The lowest band of a two-dimensional electron in a reversing magnetic field

H = −∂²/∂x² + (−i∂/∂y − A(x))² + V(x) acts in the continuum plane. The field B = A′ is −2 for x < 0, 1 for 0 < x < 1.5, 0.5 for 1.5 < x < 2 and 1 for x > 2, and A(0) = 0. V is −0.5 for 0 < x < 1.5, and otherwise 0. Enclose E, the bottom of the spectrum.

Bounds are rounded outwards (lower ones down, upper ones up), and the least values of G and the parabolas' minima are rounded down. Gaps come from the printed numbers.

Here A = −2x, x, ½x + 0.75 and x − 0.25 in turn. For ψ = e^(iky)f(x), the potential for f is (A − k)² + V, with lowest level E(k). The commutator of the two velocities gives H ≥ −B + V ≥ −1.5. Dropping the field altogether gives −0.104.

From above, take f = 21 + 8x − 4x² on −1.5 < x < 3.5, and 0 elsewhere.
x | ∫f² | ∫f′² | ∫Af² | ∫A²f²
−1.5 to 0 | 1359/5 | 312 | 4563/20 | 10287/35
0 to 1.5 | 4329/5 | 24 | 27027/40 | 95337/140
1.5 to 2 | 3859/15 | 56/3 | 19999/48 | 454331/672
2 to 3.5 | 1359/5 | 312 | 23589/40 | 91359/70
The best k is ⟨A⟩ ≈ 1.14612, with energy 0.4000 + 1.7737 − 1.3136 − 0.2597 (the last from V), so E ≤ 0.601.

At k = 0.9, for any continuous F, expanding ∫(f′ + Ff)² ≥ 0 bounds E(k) by the least of G = F′ − F² + (A − 0.9)² + V.
x | F | G | least
below −1 | 0.04 + 1.6x | 2.4084 + 3.472x + 1.44x² | 0.315
−1 to −0.75 | −0.04 + 1.52x | 2.3284 + 3.7216x + 1.6896x² | 0.296
−0.75 to −0.5 | −0.19 + 1.32x | 2.0939 + 4.1016x + 2.2576x² | 0.287
−0.5 to −0.25 | −0.35 + x | 1.6875 + 4.3x + 3x² | 0.287
−0.25 to 0 | −0.48 + 0.48x | 1.0596 + 4.0608x + 3.7696x² | 0.280
0 to 0.25 | −0.48 + 0.52x | 0.5996 − 1.3008x + 0.7296x² | 0.320
0.25 to 0.5 | −0.52 + 0.68x | 0.7196 − 1.0928x + 0.5376x² | 0.307
0.5 to 0.75 | −0.56 + 0.76x | 0.7564 − 0.9488x + 0.4224x² | 0.282
0.75 to 1 | −0.62 + 0.84x | 0.7656 − 0.7584x + 0.2944x² | 0.301
1 to 1.25 | −0.66 + 0.88x | 0.7544 − 0.6384x + 0.2256x² | 0.308
1.25 to 1.5 | −0.66 + 0.88x | 0.7544 − 0.6384x + 0.2256x² | 0.302
1.5 to 1.75 | 0.12 + 0.36x | 0.3681 − 0.2364x + 0.1204x² | 0.284
1.75 to 2 | 0.19 + 0.32x | 0.3064 − 0.2716x + 0.1476x² | 0.283
above 2 | −1.17 + x | 0.9536 + 0.04x | 1.033
So E(0.9) ≥ 0.280, against an uncertified estimate of 0.418.

Outside −4 ≤ k ≤ 5.75, |A − k| ≥ 4 for 0 ≤ x ≤ 2. Any zero of A − k then has 2.5 magnetic lengths of uniform field on each side. Cut out with Neumann ends, that oscillator starts above 0.98|B|, and the potential is higher everywhere else, so E(k) ≥ 0.98. In between, E(k) − k² is a minimum of functions linear in k, so it's concave and lies above its chords. Fine step potentials bound E(k) at each node:
k | E(k) ≥ | parabola below E back to the last node (rounded) | its minimum
−4 | 20.928 | – | –
0 | 0.999 | k² − 0.9823k + 0.9990 | 0.999 at 0
0.8 | 0.427 | k² − 1.5150k + 0.9990 | 0.425 at 0.76
0.92 | 0.417 | k² − 1.8033k + 1.2297 | 0.416 at 0.90
1 | 0.419 | k² − 1.8950k + 1.3140 | 0.416 at 0.948
1.3 | 0.479 | k² − 2.1000k + 1.5190 | 0.416 at 1.05
2 | 0.756 | k² − 2.9043k + 2.5646 | 0.455 at 1.45
2.8 | 0.957 | k² − 4.5488k + 5.8535 | 0.680 at 2.27
3.8 | 0.998 | k² − 6.5590k + 11.4822 | 0.727 at 3.28
4.8 | 0.999 | k² − 8.5990k + 19.2342 | 0.748 at 4.30
5.75 | 0.999 | k² − 10.5500k + 28.5990 | 0.773 at 5.28
The weakest stretch, 0.92 to 1, gives E ≥ 0.416.

Finite elements at k = 0.934 give E ≤ 0.417348. Adding nodes where the bound is weakest, with each E(k) bounded to five places:
nodes | weakest k | lower | gap/max abs(B) | seconds
2 | 1.90 | −14 | 7.2 | 0.8
4 | 0.68 | −1.0 | 0.71 | 1
7 | 0.55 | 0.21 | 0.10 | 2
11 | 0.95 | 0.41668 | 3.3e-4 | 4
15 | 0.94 | 0.417264 | 4.2e-5 | 4
With 15 nodes, the parabolas stay above the unrounded upper bound outside [0.92, 0.95], so any minimizing k lies there.

At k = 0.934, ⟨x⟩ ≈ 0.72, ⟨(A − k)²⟩ ≈ 0.334 and E″ ≈ 1.1, and the regions hold 0.1848, 0.6571, 0.1084 and 0.0497 of the state (uncertified). The band dips at least 0.582 below the bulk Landau level 1.